Building a superpotential for an ion with a frozen exponential core, one function at a time

In the continuum in three dimensions, H = −½∇² + V(r) in atomic units, with V(r) = −2/r − 2(1/r + 3)e^(−6r). Bound the lowest level E with ℓ = 2 and with ℓ = 4 by factorizing H. Errors are relative to the binding energy.

Bounds are rounded outwards (lower ones down, upper ones up). Errors come from the printed numbers, unless stated otherwise.

For ℓ = 2 and any φ(r), let A = d/dr − 3/r + φ. On reduced radial functions H = ½A†A + L, where L = V + ½(φ′ + 6φ/r − φ²), so E ≥ inf L (Barta), as A†A ≥ 0. If the solution of Au = 0 has a finite norm and energy, it gives the upper bound ⟨L⟩. Maximizing inf L is a convex problem. Of 27 candidate terms, each step adds the one that does best and can be rounded and proved in interval arithmetic, with near ties going to the shorter formula. A few of the others, picked by rank, are compared with it, using unrounded and uncertified optima. The tables give each step's bounds, L at a few radii, and the time to round and prove the lower bound. Errors are measured from the middle of the node count's interval.

1. Alone, 1/√r leaves an error of 19%. Using 1/(2 + r) instead would make it 1.3 times as large, and using e^(−0.1r) instead would make it 1.4 times as large. With φ = 1.4/√r, L = 3.85/r^(3/2) − 2.98/r − 2e^(−6r)/r − 6e^(−6r) ≥ −0.265, tightest at r ≈ 3.8. Here u = r³ exp(−2.8√r).
2. Adding r e^(−0.1r) removes 94% of the error. That gain would be 98% as large with 1/(1 + r), 94% with r e^(−0.01r²) and under 1% with 1/r. With φ = 0.77/√r + 0.1085r e^(−0.1r), L = 2.1175/r^(3/2) − 2.29645/r + 0.37975e^(−0.1r) − 0.083545√r e^(−0.1r) − 0.005425r e^(−0.1r) − 0.005886125r²e^(−0.2r) − 2e^(−6r)/r − 6e^(−6r) ≥ −0.225, tightest at r ≈ 3.0 and 7.2. Here u = r³ exp(−1.54√r + 10.85e^(−0.1r) + 1.085r e^(−0.1r)).
3. Adding r/(100 + r²) removes 75% of the error. That gain would be 89% as large with r/√(4 + r²), 76% with e^(−r) and under 1% with 1/r. With φ = 0.58/√r + 0.4r e^(−0.1r) − 20.12r/(100 + r²), L = 1.595/r^(3/2) − 2.1682/r + 1.4e^(−0.1r) − 0.232√r e^(−0.1r) − 0.02r e^(−0.1r) − 0.08r²e^(−0.2r) − 70.42/(100 + r²) + 11.6696√r/(100 + r²) + 8.048r²e^(−0.1r)/(100 + r²) − 182.2872r²/(100 + r²)² − 2e^(−6r)/r − 6e^(−6r) ≥ −0.22295, tightest at r ≈ 5.6.
4. Adding r e^(−0.25r²) removes 70% of the error. That gain would be 64% as large with r e^(−r). With φ = 0.5/√r + 0.51r e^(−0.1r) − 27.601r/(100 + r²) + 0.0163r e^(−0.25r²), φ′ = −0.25/r^(3/2) + 0.051(10 − r)e^(−0.1r) + 27.601(10 + r)(r − 10)/(100 + r²)² + 0.00815(2 − r²)e^(−0.25r²) and L ≥ −0.22248, tightest at r ≈ 4.8 and 8.5.

A validated node count gives −0.222279 < E < −0.222278.
step | lower | error | upper | error | L(2) | L(3.3) | L(5) | L(7.3) | L(10) | time
1 | −0.265 | 19% | −0.205 | 7.8% | −0.129 | −0.261 | −0.252 | −0.213 | −0.176 | 10 ms
2 | −0.225 | 1.2% | −0.22207 | 0.094% | −0.2101 | −0.2248 | −0.2235 | −0.2249 | −0.2198 | 40 ms
3 | −0.22295 | 0.30% | −0.001 | 99.6% | −0.22229 | −0.22229 | −0.22289 | −0.22279 | −0.22046 | 60 ms
4 | −0.22248 | 0.091% | −0.0005 | 99.8% | −0.22227 | −0.22247 | −0.22247 | −0.22233 | −0.22170 | 80 ms

Refitting without one term multiplies the final unrounded error by ∞ (1/√r), 12 (r e^(−0.1r)), 9.7 (r/(100 + r²)) and 3.3 (r e^(−0.25r²)). At step 4 the dual optimum (uncertified), the lowest-energy distribution that these terms can't rule out, puts probabilities 0.042, 0.262, 0.434 and 0.262 at r ≈ 1.75, 3.34, 4.90 and 8.44. Its ⟨r⟩ ≈ 5.29 and ⟨V⟩ ≈ −0.444 compare with the true 5.25 and −0.445.

For ℓ = 4, L = V + ½(φ′ + 10φ/r − φ²).

1. Alone, 1/√r leaves an error of 11%. Using 1/(10 + r) instead would make it 1.1 times as large, and using e^(−0.05r) instead would make it 1.3 times as large. With φ = 1.4/√r, L = 6.65/r^(3/2) − 2.98/r − 2e^(−6r)/r − 6e^(−6r) ≥ −0.0887, tightest at r ≈ 11. Here u = r⁵ exp(−2.8√r).
2. Adding r/√(100 + r²) removes 97% of the error. That gain would be 96% as large with r e^(−0.05r). With φ = 0.64/√r + 0.2797r/√(100 + r²), L = 3.04/r^(3/2) − 2.2048/r + 1.53835/√(100 + r²) − 0.179008√r/√(100 + r²) − 0.039116045r²/(100 + r²) − 0.13985r²/(100 + r²)^(3/2) − 2e^(−6r)/r − 6e^(−6r) ≥ −0.08026, tightest at r ≈ 7.2 and 14. Here u = r⁵ exp(−1.28√r − 0.2797√(100 + r²)).
3. Adding a constant removes 80% of the error. That gain would be 88% as large with r e^(−0.0025r²). With φ = 0.132/√r + 0.058r/√(100 + r²) + 0.3173, L = 0.627/r^(3/2) − 0.422212/r − 0.0418836/√r − 0.050339645 + 0.319/√(100 + r²) − 0.007656√r/√(100 + r²) − 0.0184034r/√(100 + r²) − 0.001682r²/(100 + r²) − 0.029r²/(100 + r²)^(3/2) − 2e^(−6r)/r − 6e^(−6r) ≥ −0.080052, tightest at r ≈ 14.

A validated node count gives −0.080000001 < E < −0.080000000.
step | lower | error | upper | error | L(5) | L(9.5) | L(13) | L(18) | L(30) | time
1 | −0.0887 | 11% | −0.0761 | 4.9% | −0.0012 | −0.0866 | −0.0874 | −0.0785 | −0.0589 | 9 ms
2 | −0.08026 | 0.32% | −0.0799922 | 0.0098% | −0.07759 | −0.08010 | −0.08023 | −0.07994 | −0.07654 | 30 ms
3 | −0.080052 | 0.065% | −0.07999972 | 0.00035% | −0.079517 | −0.080013 | −0.080045 | −0.079992 | −0.079281 | 60 ms

At step 2 the dual optimum (uncertified), the lowest-energy distribution that these terms can't rule out, puts probabilities 0.15 and 0.85 at r ≈ 6.91 and 14.6. Its ⟨r⟩ ≈ 13.4 and ⟨V⟩ ≈ −0.160 compare with the true 13.7 and −0.160.

These factorizations alone put the excitation energy between 0.14201 and 0.14249.